Deep tunnelling of CD₃ in alpha-methylstyrene

The CD₃ group of alpha-methylstyrene (SMILES C=C(C)c1ccccc1), with the dihedral C(also bonded to H and H)–C–C–C near 25°, turns about its C–C bond. In cm⁻¹, on 2π-periodic functions,

H = −2.71 d²/dφ² + V, V = 718(1 − cos 3φ)/2 − 35(1 − cos 6φ)/2.

V was fitted to MP2/def2-TZVP energies along a relaxed scan, and F = 2.71 comes from the reduced moment of inertia; the rounded numbers define H.

The ground state, of energy E₀, has period 2π/3. The lowest level whose state gains a phase exp(2πi/3) over that angle lies higher by δ. Bound δ without subtracting two energies. All claims are about this model, not about experiment.

Bounds on E₀, δ and the integrals M and R are rounded outwards (lower ones down, upper ones up), but the tabulated q± and ψ± to the nearest. Ratios, percentages and bounds on δ come from the printed numbers.

Put θ = 3φ, let ψ be the ground state, and write M = ∫ψ² dθ and R = ∫ψ⁻² dθ over one period. Write the other state as fψ, with f(θ + 2π) = exp(2πi/3)f(θ). Then δ = min 24.39∫ψ²|f′|²/∫ψ²|f|². Over any period f changes by √3|f|, so by Cauchy–Schwarz 3|f|² ≤ R∫ψ²|f′|², and δ ≥ 73.17/(MR). Since 4·35 < 718, V rises all the way from θ = 0 to π, and ψ falls. Now try f = 1 + (exp(2πi/3) − 1)t, with t(θ) = R⁻¹∫₀^θ ψ⁻². It has |f|² = 1 − 3t(1 − t), and ψ²t ≤ θ/R up to π, so ∫ψ²|f|² ≥ M − 3π²/R and δ ≤ 73.17/(MR − 3π²).

A rough E₀ is enough. With c = cos θ, exp(2.34c) has local energy 190.4501 − 301.9274c + 168.5499c² ≥ 55.2, which is Barta's lower bound. The state cos^10(θ/2) has ⟨c⟩ = 10/11 and energy 24.39·10²/76 + 718/22 − 35·21/(11·12) ≈ 32.09 + 32.64 − 5.57. So 55.2 ≤ E₀ ≤ 59.2.

Start at the barrier top with ψ = 1, ψ′ = 0, and follow ψ″ = qψ, q = (V − E₀)/24.39, into the well. By Sturm's comparison a larger q makes ψ larger. On 6 steps of 30°, use q₊ = (max V − 55.2)/24.39 or q₋ = (min V − 59.2)/24.39, with values of ψ± at each step's end:

θ | V | q₋ | q₊ | ψ₋ | ψ₊
180° to 150° | 718.0 to 661.2 | 24.68 | 27.18 | 6.78 | 7.70
150° to 120° | 661.2 to 512.3 | 18.58 | 24.84 | 69.2 | 107
120° to 90° | 512.3 to 324.0 | 10.86 | 18.74 | 447 | 1100
90° to 60° | 324.0 to 153.3 | 3.856 | 11.02 | 1630 | 7220
60° to 30° | 153.3 to 39.3 | −0.8140 | 4.020 | 3170 | 26700
30° to 0° | 39.3 to 0.0 | −2.427 | −0.6500 | held | 53200

The first entries are cosh(4.968π/6) and cosh(5.213π/6). ψ₋ is held constant from the step on which it would turn down, since the true ψ keeps rising. Integrating exactly, M ≤ 2∫ψ₊² ≤ 2.09×10⁹ and R ≤ 2∫ψ₋⁻² ≤ 0.403, which already proves δ ≥ 8.68×10⁻⁸ cm⁻¹. The table refines the steps, and its starred rows use 58.813 ≤ E₀ ≤ 58.815, from 11 plane waves and a Schur complement.

steps | M | R | δ | upper/lower | time
6 | [1.81×10⁷, 2.09×10⁹] | [0.383, 0.403] | [8.68×10⁻⁸, 1.06×10⁻⁵] | 120 | 1 ms
20 | [1.07×10⁸, 4.82×10⁸] | [0.3842, 0.3878] | [3.91×10⁻⁷, 1.78×10⁻⁶] | 4.6 | 2 ms
100 | [1.87×10⁸, 2.83×10⁸] | [0.3846, 0.3863] | [6.69×10⁻⁷, 1.02×10⁻⁶] | 1.52 | 6 ms
500 | [2.09×10⁸, 2.54×10⁸] | [0.3847, 0.3861] | [7.46×10⁻⁷, 9.11×10⁻⁷] | 1.22 | 30 ms
2500 | [2.13×10⁸, 2.49×10⁸] | [0.3848, 0.3861] | [7.61×10⁻⁷, 8.93×10⁻⁷] | 1.17 | 200 ms
2500* | [2.166×10⁸, 2.191×10⁸] | [0.385880, 0.385897] | [8.65×10⁻⁷, 8.76×10⁻⁷] | 1.013 | 200 ms
20000* | [2.1766×10⁸, 2.1799×10⁸] | [0.3858872, 0.3858898] | [8.698×10⁻⁷, 8.712×10⁻⁷] | 1.0016 | 1.4 s

At 2500 steps the rough E₀ accounts for 92% of ln(upper/lower). In the end E₀ is known to 0.002 cm⁻¹ and δ to 1.4×10⁻⁹, or 0.16% of itself; subtraction would need both levels to 11 digits (uncertified, it gives 8.7049×10⁻⁷). Half a tunnelling period of the CD₃ group in alpha-methylstyrene is about 1.9×10⁻⁵ s. Mathieu's deep-well formula 146.34·√(2/π)·s^(3/4)·exp(−4√s), with s = 718/24.39 ≈ 29.4383 and the term −35(1 − cos 6φ)/2 ignored, gives 5.54×10⁻⁷, or 0.637 times the lower bound.

Gaps and ratios use the printed bounds unless stated. Intermediate decimals and uncertified values are each rounded from full precision. The final bounds are the row with 20000 steps, and the worked staircase is the first row.